Bounds on the magnetization curve of the mixed-spin (1/2, 1) Heisenberg antiferromagnet on a bond-depleted triangular lattice, J = (1/2, 1/4, 1)

Spins 1/2 (A sites) and 1 (B sites) sit on an infinite triangular lattice with 4/9 of its bonds removed. Its 2D cell has three sites (A1, A2, B), and A2(1,0) is A2 shifted by (1,0) cells. Each cell's five bonds form three symmetry classes:
class 1, J₁ = 1/2: A1–A2(1,0), A1–A2(0,1) (making chains)
class 2, J₂ = 1/4: A1–B, A2–B (making three-site paths)
class 3, J₃ = 1: A1–A2 (making dimers)
H = Σ J Sᵢ·Sⱼ − h Σ Sᶻᵢ counts each bond once, with ħ = 1. Bound the ground-state energy per site e at every h ≥ 0, and the field h* at which all spins become polarized.

Decimal bounds and ranges are rounded outwards (lower ends down, upper ends up), and the cone's coefficient of sin²θ up. Gaps come from the rounded bounds.

Let c₁, c₂, c₃ be the mean of ⟨S·S⟩ over each class, and m that of ⟨Sᶻ⟩, which by site letter is m = (2/3)m(A) + (1/3)m(B). Then e = (1/3)c₁ + (1/6)c₂ + (1/3)c₃ − hm. A piece with total spin T has Tᶻ ≤ T, so any rising line under its levels, plotted against T, is an operator inequality in Tᶻ. Averaged over the piece's symmetry copies, it holds for these means in any state. S₁, S₂, … are a piece's spins as listed, and a sum of spins shares its letter with its quantum number.

The bond A1–A2(1,0) has levels −3/4, 1/4 at T = 0, 1, so c₁ ≥ max[−3/4, 2m(A) − 3/4].
The bond A1–B has levels −1, 1/2 at T = 1/2, 3/2, so c₂ ≥ max[−1, (3/2)m(A) + (3/2)m(B) − 7/4].
The bond A1–A2 likewise gives c₃ ≥ max[−3/4, 2m(A) − 3/4].
(a) On the three-arm star {A1, A2, A2(1,0), A2(0,1)}, K = S₂+S₃+S₄ and T = S₁+K give S₁·K = (1/2)T(T+1) − (1/2)K(K+1) − 3/8. Its lowest level for each T is −3/4, −5/4, 3/4 at T = 0, 1, 2, and Tᶻ averages to 4m(A). So
  2c₁ + c₃ ≥ max[−5/4, 8m(A) − 13/4].
(b) On the triangle {A1, A2, B}, T = S₁+S₂+S₃ gives S₁·S₂ + S₁·S₃ + S₂·S₃ = (1/2)T(T+1) − 7/4. Its lowest level for each T is −7/4, −3/4, 5/4 at T = 0, 1, 2, and Tᶻ averages to 2m(A) + m(B). So
  2c₂ + c₃ ≥ max[−7/4, 2m(A) + m(B) − 7/4, 4m(A) + 2m(B) − 11/4].
(c) On the triangle {B, A1, A2}, K = S₂+S₃ and T = S₁+K give S₁·K + 2S₂·S₃ = (1/2)T(T+1) + (1/2)K(K+1) − 5/2. Its lowest level for each T is −3/2, −3/2, 3/2 at T = 0, 1, 2, and Tᶻ averages to 2m(A) + m(B). So
  2c₂ + 2c₃ ≥ max[−3/2, 6m(A) + 3m(B) − 9/2].

Minimizing e under these, with c₁ ≤ 1/4, c₂ ≤ 1/2, c₃ ≤ 1/4, |m(A)| ≤ 1/2 and |m(B)| ≤ 1, gives a broken line:
h | optimal c₁, c₂, c₃ | optimal m(A), m(B) | e ≥
0 to 3/4 | −1/4, 0, −3/4 | 0, 1 | −1/3 − (1/3)h
3/4 to 9/4 | −5/12, 1/6, −5/12 | 1/6, 1 | −1/4 − (4/9)h
above 9/4 | 1/4, 1/2, 1/4 | 1/2, 1 | 1/4 − (2/3)h
As e is concave in h, and its slope is at least −2/3, only the corners need proof, each by a positive combination of the inequalities:
  h = 0: e = (1/6)(2c₁ + c₃) + (1/6)(c₂ + c₃) ≥ −5/24 − 1/8 = −1/3
  h = 3/4: e = (1/12)(−m(B)) + (1/12)(c₃ − 2m(A)) + (1/6)(2c₁ + c₃) + (1/12)(2c₂ + c₃ − 4m(A) − 2m(B)) ≥ −1/12 − 1/16 − 5/24 − 11/48 = −7/12
  h = 9/4: e = (7/12)(−m(B)) + (1/3)(c₁ − 2m(A)) + (1/4)(c₃ − 2m(A)) + (1/12)(2c₂ + c₃ − 4m(A) − 2m(B)) ≥ −7/12 − 1/4 − 3/16 − 11/48 = −5/4

Trial states give upper bounds. In the cone state the spins have azimuth 0° at A1, 150° at A2, 255° at B, advancing by 30° and 30° per cell along the axes, and one polar angle θ. So e ≤ −0.177 sin²θ + (1/4) cos²θ − (2/3)h cos θ, which is least at cos θ ≈ 0.7806 h, up to 1.
State 1 has each class-3 bond at its lowest level with T = Tᶻ = 0, and the other spins up: c₁ = 0, c₂ = 0, c₃ = −3/4 and m = 1/3, so e ≤ −1/4 − (1/3)h.
State 2 has all spins up: c₁ = 1/4, c₂ = 1/2, c₃ = 1/4 and m = 2/3, so e ≤ 1/4 − (2/3)h.

The pieces are added one at a time below. Gaps are relative to 0.250, the size of the trial energy at h = 0. The last column is what the inequalities allow once e is at most the trial energy, before that is rounded.
h | e ≥ from bonds | with (a) | with (b) | with (c) | e ≤ | gap | m over its saturated value
0 | −0.667 | −0.500 | −0.417 | −0.334 | −0.250 (state 1) | 34% | ≤ 0.67
0.5 | −0.750 | −0.584 | −0.500 | −0.500 | −0.416 (state 1) | 34% | 0.25 to 0.72
1 | −0.875 | −0.723 | −0.695 | −0.695 | −0.583 (state 1) | 45% | 0.37 to 0.80
1.5 | −1.042 | −0.945 | −0.917 | −0.917 | −0.750 (state 2) | 67% | 0.41 to 1.00
2 | −1.209 | −1.167 | −1.139 | −1.139 | −1.083 (state 2) | 22% | 0.60 to 1.00

Above h = 9/4 the lower bound equals the polarized state's energy, so h* ≤ 9/4 = 2.25. The cone is lower than that state up to h = 1.281. Small tilts εu, with u = −1, 1, 0 on A1, A2, B, do better. As Σ(uᵢ − uⱼ)² is 8, 2 and 4 by class, they change a cell's energy by ε²/2 times hΣSᵢuᵢ² − ΣJSᵢSⱼ(uᵢ − uⱼ)² = h − 9/4, which is negative for h < 9/4. So h* = 9/4 exactly.